Two-electron density-matrix bounds for thionylimide (HNSO), (4e, 4o)

The model geometry is planar Cs, with these bond lengths in Å: N–S 1.52; S–O 1.47; N–H 1.03. Angles: O–S–N 120°, H–N–S 115°. Dihedral: H–N–S–O 0°. H is the Coulomb Hamiltonian of 4 electrons in the 4 natural orbitals of a ¹A′ CASSCF/cc-pVDZ solution, with 14 inner orbitals (12 a′, 2 a″) kept full. This finite model is defined by its integrals in double precision, and its lower bounds say nothing about the continuum.

Orbitals (Cs labels; main atomic weights):
1 (a′): σ(S–O); O 2p 66%, S 3p 23%
2 (a″): mixed π; O 2p 74%, N 2p 16%
3 (a″): π*(N–S, S–O); S 3p 40%, N 2p 23%, non-valence 15%
4 (a′): σ*(S–O); S 3p 35%, O 2p 23%, S 3s 14%, non-valence 14%

The determinant Φ with occupations |2200⟩ lies at −527.3336 hartree. E is H's lowest singlet eigenvalue, in millihartree (mEh) from there, and −E will be called the correlation energy. How closely does each positivity condition bound E, and what does it forbid?

Energy bounds are rounded outwards (lower ones down, upper ones up). The gaps and percentages that follow come from the printed numbers, and are rounded down where marked ≥.

⟨H⟩ is linear in the one- and two-electron density matrices (the moments), so its minimum under conditions that every state obeys is a lower bound, here certified in interval arithmetic. The minimizing moments are called the optimum. With annihilators a, occupations n = a†a and their total N, ⟨B†B⟩ ≥ 0 for any linear combination B of monomials aa (D), a†a† (Q) or a†a (G). For aaa (T1) or a†aa (T2), the three-electron terms cancel in ⟨B†B + BB†⟩ ≥ 0. The moments are spin-invariant, and obey the sum rules ⟨X(N − 4)⟩ = ⟨XS_z⟩ = 0 for X = 1 or a†a. So the 4 electrons form 3 singlet and 3 triplet pairs, as do the 4 holes. The 50 distinct moments fill blocks of these sizes.
operators | A′ | A″
D, Q, spin 0 | 6 | 4
D, Q, spin 1 | 2 | 4
G, spin 0 | 8 | 8
G, spin 1 | 8 | 8
T1, spin 1/2 | 10 | 10
T1, spin 3/2 | 2 | 2
T2, spin 1/2 | 32 | 32
T2, spin 3/2 | 12 | 12

H couples Φ by V = 169 mEh to a function with occupations |2020⟩ that lies Δ = 913 above it, so those two alone reach about Δ/2 − √(V² + Δ²/4) = −30. Full CI (12 ¹A′ functions) gives a state Ψ with the leading weights |2200⟩ 0.957, |2020⟩ 0.021, |1111⟩ 0.015, |0202⟩ 0.0062, |0022⟩ 0.00058, |2002⟩ 0.00022 and occupations 1.971, 1.941, 0.059, 0.029. Ψ proves E ≤ −71.5499 and is numerically exact, so a lower bound's gap to that is its own slack. Among cheaper upper bounds, CISD (9 functions) gives −69.5 and CISDT (11 functions) gives −69.93.

In the ladder, Pauli caps each spin orbital at one electron. An eigenvalue is the least value of a condition's mean square over B with coefficients of norm 1, and the last column has those below −10⁻⁵ of the next two conditions, at each optimum.
conditions | E ≥ | gap | gap over −E | seconds | eigenvalues
D | −298 | 226.4501 | 316% | 0.02 | Q −0.86, G −1.9
D+Pauli | −298 | 226.4501 | 316% | 0.02 | Q −0.86, G −1.9
DQ | −247.1 | 175.5501 | 245% | 0.03 | G −0.40, T1 −0.18
DG | −74.23 | 2.6801 | 3.7% | 0.04 | Q −0.0096, T1 −0.0073
DQG | −73.300 | 1.7501 | 2.4% | 0.03 | T1 −0.0017, T2 −0.0029
DQG+T1 | −72.629 | 1.0791 | 1.5% | 0.04 | T2 −0.00090
DQG+T2 | −71.7200 | 0.1701 | 0.24% | 0.07 | –
DQG+T1+T2 | −71.7200 | 0.1701 | 0.24% | 0.09 | –

The D+Pauli optimum violates Q, for example on orbital 2 [mixed π]. For B = a†₂↑a†₂↓, B†B = (1−n₂↑)(1−n₂↓) = 1 − n₂↑ − n₂↓ + n₂↑n₂↓ has the mean 0.022 in Ψ, but −0.862 in that optimum. In all, Q closes 22% of the D+Pauli gap. Imposing this inequality alone gives E ≥ −292, or 12% of the gain from Q.

The DQ optimum violates G, for example on orbitals 1 [σ(S–O)], 2 [mixed π], 3 [π*(N–S, S–O)] and 4 [σ*(S–O)]. Take B₁ = a†₄↓a₁↓, B₂ = a†₃↑a₂↑ and B₃ = a†₁↑a₄↑.
rounded mean of | Ψ | DQ
B₁†B₁ = n₁↓(1−n₄↓) = n₁↓ − n₁↓n₄↓ | 0.985 | 0.924
B₂†B₂ = n₂↑(1−n₃↑) = n₂↑ − n₂↑n₃↑ | 0.970 | 0.923
B₃†B₃ = (1−n₁↑)n₄↑ = n₄↑ − n₁↑n₄↑ | 0.014 | 0.076
B₁†B₂ = a†₁↓a₄↓a†₃↑a₂↑ = −a†₁↓a†₃↑a₄↓a₂↑ | 0.011 | 0.000
B₁†B₃ = a†₁↓a₄↓a†₁↑a₄↑ = a†₁↑a†₁↓a₄↓a₄↑ | −0.080 | −0.268
B₂†B₃ = a†₂↑a₃↑a†₁↑a₄↑ = −a†₁↑a†₂↑a₄↑a₃↑ | −0.050 | −0.265
For B = B₁ + B₂ + 3B₃, the last column gives ⟨B†B⟩ = 0.924 + 0.923 + 9×0.076 + 2×0.000 − 6×0.268 − 6×0.265 = −0.667, against 1.323 in Ψ. In all, G closes 99.0% of the DQ gap. Imposing this 3×3 block alone gives E ≥ −206.4, or 23% of the gain from G.

The DG optimum violates Q, for example on orbitals 1 [σ(S–O)], 2 [mixed π] and 3 [π*(N–S, S–O)]. Take B₁ = a†₃↑a†₃↓, B₂ = a†₂↑a†₂↓ and B₃ = a†₁↑a†₁↓.
rounded mean of | Ψ | DG
B₁†B₁ = (1−n₃↑)(1−n₃↓) = 1 − n₃↑ − n₃↓ + n₃↑n₃↓ | 0.9633 | 0.9632
B₂†B₂ = (1−n₂↑)(1−n₂↓) = 1 − n₂↑ − n₂↓ + n₂↑n₂↓ | 0.0220 | 0.0240
B₃†B₃ = (1−n₁↑)(1−n₁↓) = 1 − n₁↑ − n₁↓ + n₁↑n₁↓ | 0.0069 | 0.0076
B₁†B₂ = a₃↓a₃↑a†₂↑a†₂↓ = a†₂↑a†₂↓a₃↓a₃↑ | −0.1439 | −0.1524
B₁†B₃ = a₃↓a₃↑a†₁↑a†₁↓ = a†₁↑a†₁↓a₃↓a₃↑ | −0.0108 | −0.0257
B₂†B₃ = a₂↓a₂↑a†₁↑a†₁↓ = a†₁↑a†₁↓a₂↓a₂↑ | 0.0027 | −0.0016
For B = B₁ + 5B₂ + 3B₃, the last column gives ⟨B†B⟩ = 0.9632 + 25×0.0240 + 9×0.0076 − 10×0.1524 − 6×0.0257 − 30×0.0016 = −0.0946, against 0.1526 in Ψ. In all, Q closes 35% of the DG gap. Imposing this 3×3 block alone gives E ≥ −74.00, or 25% of the gain from Q. All of Q on these 3 orbitals gives E ≥ −73.90, or 35% of that gain.

The DQG optimum violates T1, for example on orbitals 1 [σ(S–O)], 2 [mixed π], 3 [π*(N–S, S–O)] and 4 [σ*(S–O)]. Take B₁ = a₃↓a₂↑a₁↑ and B₂ = a₄↑a₁↓a₁↑ (braces are anticommutators).
rounded mean of | Ψ | DQG
{B₁†, B₁} = n₁↑n₂↑n₃↓ + (1−n₁↑)(1−n₂↑)(1−n₃↓) = 1 − n₁↑ − n₂↑ − n₃↓ + n₁↑n₂↑ + n₁↑n₃↓ + n₂↑n₃↓ | 0.00492 | 0.00451
{B₂†, B₂} = n₁↑n₁↓n₄↑ + (1−n₁↑)(1−n₁↓)(1−n₄↑) | 0.00033 | −0.00009
{B₁†, B₂} = [n₁↑ + (1−n₁↑)]a†₂↑a†₃↓a₄↑a₁↓ = a†₂↑a†₃↓a₄↑a₁↓ | 0.00127 | 0.00126
The last column's −0.00009 for B₂ is already impossible, and the cross term makes it worse. For B = B₁ − 3B₂, ⟨B†B + BB†⟩ = 0.00451 − 9×0.00009 − 6×0.00126 = −0.00386, against 0.00027 in Ψ. In all, T1 closes 38% of the DQG gap. Imposing this 2×2 block alone gives E ≥ −73.260, or 6.0% of the gain from T1.

T2 closes 90% of the DQG gap. Its eigenvalue −0.0029 at that optimum belongs to B = 0.47 a†₂↓a₃↓a₂↑ − 0.39 n₃↑a₂↑ − 0.32 a†₁↓a₄↓a₂↑ − 0.30 a†₃↓a₃↑a₂↓ − 0.26 a†₁↑a₄↑a₂↑ + …

T2 closes 84% of the DQG+T1 gap. Its eigenvalue −0.00090 at that optimum belongs to B = 0.68 n₃↑a₂↑ + 0.37 n₃↓a₂↑ + 0.31 a†₃↓a₃↑a₂↓ + 0.20 n₄↓a₂↑ + 0.20 a†₄↑a₃↑a₁↑ + …

The optima's moments, here and above, are uncertified. In this selection, n with no arrow counts both spins, and S is an orbital's spin.
rounded mean of | Ψ | DQG+T1+T2 | DQG+T1 | DQG | DQ
n₁ | 1.971 | 1.970 | 1.970 | 1.970 | 1.847
n₂ | 1.941 | 1.941 | 1.940 | 1.937 | 1.846
n₃ | 0.059 | 0.058 | 0.060 | 0.063 | 0.154
n₄ | 0.029 | 0.030 | 0.030 | 0.031 | 0.153
a†₃↑a†₃↓a₂↓a₂↑ | −0.144 | −0.143 | −0.145 | −0.152 | −0.266
a†₄↑a†₄↓a₁↓a₁↑ | −0.080 | −0.082 | −0.082 | −0.087 | −0.268
a†₄↑a†₄↓a₂↓a₂↑ | −0.015 | −0.013 | −0.013 | −0.014 | −0.005
S₁·S₄ | −0.010 | −0.010 | −0.011 | −0.010 | 0.000
S₂·S₃ | −0.010 | −0.010 | −0.011 | −0.009 | −0.002

So −71.7200 ≤ E ≤ −71.5499. CISD provably holds at least 69.5/73.300 ≥ 94.8% of the correlation energy by DQG, and 69.5/71.7200 ≥ 96.9% by DQG+T1+T2.